Is there a gap in a qutrit chain with the moves 01 ↔ 10 and 02 ↔ 11 ↔ 20?

Each site of an infinite chain has the states |0⟩, |1⟩, |2⟩, and H = Σhᵢ, where hᵢ acts on 2 consecutive sites as P₁ + P₂ + P₃, with orthogonal projectors on
P₁: |01⟩ − 2|10⟩
P₂: 2|02⟩ − |11⟩ + 2|20⟩
P₃: the span of |12⟩, |21⟩, |22⟩
Bound Δ, the infimum of the positive spectrum over all finite defects and domain walls between zero-energy states.

All bounds are rounded outwards (lower ones down, upper ones up).

The moves conserve the count N(1) + 2N(2). Up to period 3, the repeating pattern on which no term acts is 0.

Upper bounds. H maps a finite defect in such patterns only to other shapes and positions of it, and any positive level among these is at least Δ (z is the Bloch phase per step, tried at ±1). A search of hundreds of defects for low levels gave these examples:
- …000 1 000… only hops, in steps of 1. On it 5H = 5 − 2z − 2z⁻¹. At z = 1 this is 1/5.
- …000 1100002 000… reaches more than 1000 shapes. Keeping 3, 10, 40, 200, 1000 of them, always adding the narrowest neighbour (widths up to 7, 7, 7, 10, 18), and minimizing ⟨H²⟩/⟨H⟩, which ignores zero modes, gives Δ ≤ 1.80, 0.461, 0.410, 0.160, 0.0558, the last at z = 1.

On 3 sites, h₁+h₂ splits the strings on which it acts into connected classes:
001 010 100: [[1,−2,0], [−2,5,−2], [0,−2,4]]/5, eigenvalues 0, 3/5, 7/5
002 011 020 101 110 200: [[20,−10,20,0,0,0], [−10,14,−10,−18,0,0], [20,−10,40,0,−10,20], [0,−18,0,45,−18,0], [0,0,−10,−18,41,−10], [0,0,20,0,−10,20]]/45, characteristic polynomial x²(2025x⁴ − 8100x³ + 11201x² − 6202x + 1112), eigenvalues 0 (×2), 0.347, 0.796, 1.20, 1.65
012 021 102 111 120 201 210: [[54,0,−18,0,0,0,0], [0,65,0,−10,0,20,0], [−18,0,56,−10,20,0,0], [0,−10,−10,10,−10,−10,0], [0,0,20,−10,65,0,0], [0,20,0,−10,0,29,−18], [0,0,0,0,0,−18,81]]/45, characteristic polynomial (x − 2)(2025x⁶ − 12150x⁵ + 27650x⁴ − 29600x³ + 14925x² − 3050x + 136), eigenvalues 0.0604, 0.396, 0.687, 1.31, …
022 112 202 211 220: [[13,−2,4,0,0], [−2,10,−2,0,0], [4,−2,8,−2,4], [0,0,−2,10,−2], [0,0,4,−2,13]]/9, eigenvalues 4/9, 1 (×2), 14/9, 2
121 (and 4 more with this spectrum): 2

Lower bounds. Let εₘ be the least nonzero level of m consecutive terms with open ends. Terms more than 1 apart commute, so their products are ≥ 0, and ‖h‖ ≤ 1. Squaring the block and adding its translates, as Knabe did, then gives Δ ≥ (mεₘ − 1)/(m − 1), which no length below makes positive. A semidefinite program also looks for a γ for which H² − γH splits into positive m-term pieces and positive distant products, so Δ ≥ γ.
m | largest matrix | εₘ ≥ | in the class of | unknowns in the program | γ | seconds
2 | 7 | 0.0604 | 012 | 5 | fails (≈ −0.61) | 0.03
3 | 19 | 0.0482 | 0012 | 61 | fails (≈ −0.021) | 0.05
4 | 51 | 0.0424 | 00012 | 540 | none | 0.3
5 | 141 | 0.0367 | 000012 | 4455 | none | 24

So Δ ≤ 0.0558, and none of these lower bounds is positive.